Density-matrix bounds for BeF⁺ as its bond stretches, (8e, 8o)

The bond length is set to r = 1.2, 1.36, 1.6, 2, 2.3, 2.7 and 3.4 Å. At each point H is the Coulomb Hamiltonian of 8 electrons in the 8 natural orbitals of a ¹A₁ CASSCF/cc-pVDZ solution, with 2 inner orbitals (2 a₁) kept full. This finite model is defined by its integrals in double precision, and its lower bounds say nothing about the continuum.

Orbitals at 1.36 Å (C2v labels; outer means beyond the valence shells):
1 (a₁): F 2sσ
2 (a₁): F 2pσ
3 (b₁), 4 (b₂): F 2pπ
5 (b₁), 6 (b₂): partly outer F pπ
7 (a₁): partly outer F pσ
8 (a₁): outer F sσ

E(r) is H's lowest singlet eigenvalue, in millihartree (mEh) from −113.778 hartree. The correlation energy will mean its depth below the restricted Hartree–Fock solution of H that is reached from Φ, the closed-shell determinant of these orbitals with most weight in that state. How do the lower bounds hold up along this path, and do MP2 or coupled cluster fall below them?

Energy bounds are rounded outwards (lower ones down, upper ones up), and MP2, CCSD and CCSD(T) energies towards E. The bounds' gaps, and the percentages that follow, come from the printed numbers.

⟨H⟩ is linear in the one- and two-electron density matrices (the moments), so its minimum under conditions that every state obeys is a lower bound, here certified in interval arithmetic. The minimizing moments are called the optimum. With annihilators a, occupations n = a†a and their total N, ⟨B†B⟩ ≥ 0 for any linear combination B of monomials aa (D), a†a† (Q) or a†a (G). For aaa (T1) or a†aa (T2), the three-electron terms cancel in ⟨B†B + BB†⟩ ≥ 0. The moments are spin-invariant, and obey the sum rules ⟨X(N − 8)⟩ = ⟨XS_z⟩ = 0 for X = 1 or a†a.

Full CI gives the trial state Ψ (¹A₁), which is numerically exact, so the gaps below are the lower bounds' own slack.
r | natural occupations | weight of Φ | correlation energy | E ≤
1.2 Å | 1.99 1.98 1.98 1.98 0.02 0.02 0.02 0.01 | 0.96 | 136 | −109.737
1.36 Å | 1.99 1.98 1.98 1.98 0.02 0.02 0.02 0.01 | 0.96 | 142 | −141.367
1.6 Å | 1.99 1.98 1.98 1.97 0.03 0.02 0.02 0.01 | 0.96 | 148 | −113.235
2 Å | 1.99 1.98 1.98 1.94 0.06 0.02 0.02 0.01 | 0.95 | 157 | −19.064
2.3 Å | 1.99 1.98 1.98 1.77 0.23 0.02 0.02 0.01 | 0.87 | 177 | 33.870
2.7 Å | 1.99 1.99 1.99 1.41 0.59 0.01 0.01 0.01 | 0.69 | 228 | 58.443
3.4 Å | 1.99 1.99 1.99 1.12 0.88 0.01 0.01 0.01 | 0.55 | 295 | 66.053

Lower bounds, with each gap as a share of the correlation energy:
r | DQ | DQG | DQG+T1 | DQG+T1+T2
1.2 Å | −998 (653%) | −117.12 (5.4%) | −112.80 (2.3%) | −110.053 (0.23%)
1.36 Å | −1069 (653%) | −148.96 (5.3%) | −144.71 (2.4%) | −141.732 (0.26%)
1.6 Å | −1074 (649%) | −121.14 (5.3%) | −117.00 (2.5%) | −113.666 (0.29%)
2 Å | −972 (607%) | −28.95 (6.3%) | −23.66 (2.9%) | −19.541 (0.30%)
2.3 Å | −794 (468%) | 22.23 (6.6%) | 28.48 (3.0%) | 33.556 (0.18%)
2.7 Å | −720 (341%) | 47.96 (4.6%) | 53.83 (2.0%) | 58.212 (0.10%)
3.4 Å | −701 (260%) | 56.37 (3.3%) | 62.18 (1.3%) | 65.808 (0.083%)
mean seconds | 0.05 | 0.1 | 0.2 | 1.5

Next is the DQG optimum, uncertified. An eigenvalue is the least value of a condition's mean square over B with coefficients of norm 1 (– if above −10⁻⁵).
r | DQG gap | largest difference from Ψ's occupations | T1 eigenvalue | T2 eigenvalue | gap closed by T1
1.2 Å | 7.383 | 0.0021 | −0.0030 | −0.0042 | 59%
1.36 Å | 7.593 | 0.0022 | −0.0032 | −0.0043 | 56%
1.6 Å | 7.905 | 0.0026 | −0.0031 | −0.0043 | 52%
2 Å | 9.886 | 0.0090 | −0.0033 | −0.0052 | 54%
2.3 Å | 11.64 | 0.011 | −0.0049 | −0.0092 | 54%
2.7 Å | 10.483 | 0.022 | −0.0035 | −0.0052 | 56%
3.4 Å | 9.683 | 0.026 | −0.0032 | −0.0054 | 60%

At 1.36 Å, Ψ has the leading weights |22220000⟩ 0.962, |22111100⟩ 0.0061, |21121010⟩ 0.0056 (digits are occupations of that point's natural orbitals, in order). The DQG optimum violates T1, for example on orbitals 2 [F 2pσ] and 7 [partly outer F pσ]. For B = a₇↑a₂↓a₂↑ (braces are anticommutators), {B†, B} = n₂↑n₂↓n₇↑ + (1−n₂↑)(1−n₂↓)(1−n₇↑) = 1 − n₂↑ − n₂↓ − n₇↑ + n₂↑n₂↓ + n₂↑n₇↑ + n₂↓n₇↑ has the mean 0.0007 in Ψ, but −0.0006 in that optimum. Alone, this inequality gives E ≥ −148.94, closing 0.3% of the gap.

That optimum also violates T2, for example on orbitals 2 [F 2pσ], 3 [F 2pπ], 5 [partly outer F pπ] and 7 [partly outer F pσ]. Take B₁ = a†₃↓a₂↓a₂↑ and B₂ = a†₅↓a₇↓a₂↑.
rounded mean of | Ψ | DQG
{B₁†, B₁} = n₂↑n₂↓(1−n₃↓) + (1−n₂↑)(1−n₂↓)n₃↓ = n₃↓ + n₂↑n₂↓ − n₂↑n₃↓ − n₂↓n₃↓ | 0.01235 | 0.01073
{B₂†, B₂} = n₂↑(1−n₅↓)n₇↓ + (1−n₂↑)n₅↓(1−n₇↓) | 0.00779 | 0.00711
{B₁†, B₂} = [n₂↑ + (1−n₂↑)]a†₂↓a†₅↓a₇↓a₃↓ = a†₂↓a†₅↓a₇↓a₃↓ | 0.00901 | 0.00929
In the last column the cross term's size exceeds the Cauchy–Schwarz limit √(0.01073×0.00711) = 0.00873. For B = B₁ − B₂, ⟨B†B + BB†⟩ = 0.01073 + 0.00711 − 2×0.00929 = −0.00074, against 0.00212 in Ψ. Alone, this 2×2 block gives E ≥ −148.94, closing 0.3% of the gap.

At 2.3 Å, where the DQG gap is largest in mEh, Ψ has the leading weights |22220000⟩ 0.867, |22202000⟩ 0.109, |21120110⟩ 0.0037. The DQG optimum violates T2, for example on orbitals 4 [σ] and 5 [σ*]. Take B₁ = a†₅↓a₅↑a₄↑ and B₂ = a†₄↓a₅↑a₄↑.
rounded mean of | Ψ | DQG
{B₁†, B₁} = n₄↑n₅↑(1−n₅↓) + (1−n₄↑)(1−n₅↑)n₅↓ = n₅↓ + n₄↑n₅↑ − n₄↑n₅↓ − n₅↑n₅↓ | 0.0010 | 0.0049
{B₂†, B₂} = n₄↑(1−n₄↓)n₅↑ + (1−n₄↑)n₄↓(1−n₅↑) | 0.0010 | 0.0000
{B₁†, B₂} = −[n₄↑n₅↑ − (1−n₄↑)(1−n₅↑)]a†₄↓a₅↓ = (1 − n₄↑ − n₅↑)a†₄↓a₅↓ | 0.0000 | −0.0042
In the last column B₂ has a mean square of about zero, which by Cauchy–Schwarz leaves no room for such a cross term. For B = B₁ + B₂, ⟨B†B + BB†⟩ = 0.0049 + 0.0000 − 2×0.0042 = −0.0035, against 0.0020 in Ψ. Alone, this 2×2 block gives E ≥ 22.38, closing 1.3% of the gap.

That optimum also violates T1, for example on orbitals 4 [σ], 5 [σ*] and 6 [outer F pπ]. Take B₁ = a₆↑a₅↑a₄↓ and B₂ = a₆↓a₅↑a₄↑.
rounded mean of | Ψ | DQG
{B₁†, B₁} = n₄↓n₅↑n₆↑ + (1−n₄↓)(1−n₅↑)(1−n₆↑) = 1 − n₄↓ − n₅↑ − n₆↑ + n₄↓n₅↑ + n₄↓n₆↑ + n₅↑n₆↑ | 0.0031 | 0.0016
{B₂†, B₂} = n₄↑n₅↑n₆↓ + (1−n₄↑)(1−n₅↑)(1−n₆↓) | 0.0007 | −0.0004
{B₁†, B₂} = [n₅↑ + (1−n₅↑)]a†₄↓a†₆↑a₆↓a₄↑ = a†₄↓a†₆↑a₆↓a₄↑ | 0.0005 | 0.0015
The last column's −0.0004 for B₂ is already impossible, and the cross term makes it worse. For B = B₁ − B₂, ⟨B†B + BB†⟩ = 0.0016 − 0.0004 − 2×0.0015 = −0.0018, against 0.0028 in Ψ. Alone, this 2×2 block gives E ≥ 22.25, closing 0.2% of the gap.

At 3.4 Å, Ψ has the leading weights |22220000⟩ 0.552, |22202000⟩ 0.431, |21120110⟩ 0.0024. The DQG optimum violates T1, for example on orbitals 1 [F 2sσ], 4 [σ], 5 [σ*] and 8 [outer F sσ]. Take B₁ = a₄↓a₄↑a₁↑, B₂ = a₅↓a₅↑a₁↑ and B₃ = a₈↓a₈↑a₁↑.
rounded mean of | Ψ | DQG
{B₁†, B₁} = n₁↑n₄↑n₄↓ + (1−n₁↑)(1−n₄↑)(1−n₄↓) = 1 − n₁↑ − n₄↑ − n₄↓ + n₁↑n₄↑ + n₁↑n₄↓ + n₄↑n₄↓ | 0.5603 | 0.5671
{B₂†, B₂} = n₁↑n₅↑n₅↓ + (1−n₁↑)(1−n₅↑)(1−n₅↓) | 0.4385 | 0.4331
{B₃†, B₃} = n₁↑n₈↑n₈↓ + (1−n₁↑)(1−n₈↑)(1−n₈↓) | 0.0006 | 0.0004
{B₁†, B₂} = [n₁↑ + (1−n₁↑)]a†₄↑a†₄↓a₅↓a₅↑ = a†₄↑a†₄↓a₅↓a₅↑ | −0.4956 | −0.4730
{B₁†, B₃} = [n₁↑ + (1−n₁↑)]a†₄↑a†₄↓a₈↓a₈↑ = a†₄↑a†₄↓a₈↓a₈↑ | −0.0006 | −0.0099
{B₂†, B₃} = [n₁↑ + (1−n₁↑)]a†₅↑a†₅↓a₈↓a₈↑ = a†₅↑a†₅↓a₈↓a₈↑ | 0.0005 | −0.0006
For B = B₁ + B₂ + 4B₃, the last column gives ⟨B†B + BB†⟩ = 0.5671 + 0.4331 + 16×0.0004 − 2×0.4730 − 8×0.0099 − 8×0.0006 = −0.0234, against 0.0164 in Ψ. Alone, this 3×3 block, the better of two tried, gives E ≥ 56.41, closing 0.4% of the gap.

MP2, CCSD (iterated from the CISD amplitudes) and CCSD(T) are floating-point values for the same H, on the restricted Hartree–Fock solution that Φ relaxes to. A value below a lower bound is marked with the first rung that shows it. Unmarked values lie above E.
r | HOMO–LUMO gap (hartree) | MP2 | CCSD | CCSD(T)
1.2 Å | 1.64 | −112.4 < DQG+T1+T2 | −108.57 | −109.22
1.36 Å | 1.61 | −145.4 < DQG+T1 | −140.03 | −140.76
1.6 Å | 1.37 | −119.2 < DQG+T1 | −111.64 | −112.51
2 Å | 0.92 | −26.7 < DQG+T1 | −17.13 | −18.07
2.3 Å | 0.47 | 39.1 | 36.1 | 35.23
2.7 Å | 0.29 | 83.4 | 60.5 | 58.95
3.4 Å | 0.19 | 71.9 | 67.23 | 66.138
MP2 is below this H's exact energy at 1.2 Å, 1.36 Å, 1.6 Å and 2 Å, at 2 Å by at least −19.541 − (−26.7) = 7.159 mEh (4.6% of the correlation energy).

One point's lower bound and another's upper bound enclose E(3.4 Å) − E(1.36 Å), which the trial energies put at 207.42.
conditions | at least | at most | width over that
DQG | 56.37 − (−141.367) = 197.737 | 66.053 − (−148.96) = 215.013 | 8.3%
DQG+T1 | 62.18 − (−141.367) = 203.547 | 66.053 − (−144.71) = 210.763 | 3.5%
DQG+T1+T2 | 65.808 − (−141.367) = 207.175 | 66.053 − (−141.732) = 207.785 | 0.29%
DQG proves that 1.36 Å is the lowest of these points in this orbital space, whereas DQ cannot rule out 1.2 Å, 1.6 Å, 2 Å, 2.3 Å, 2.7 Å or 3.4 Å.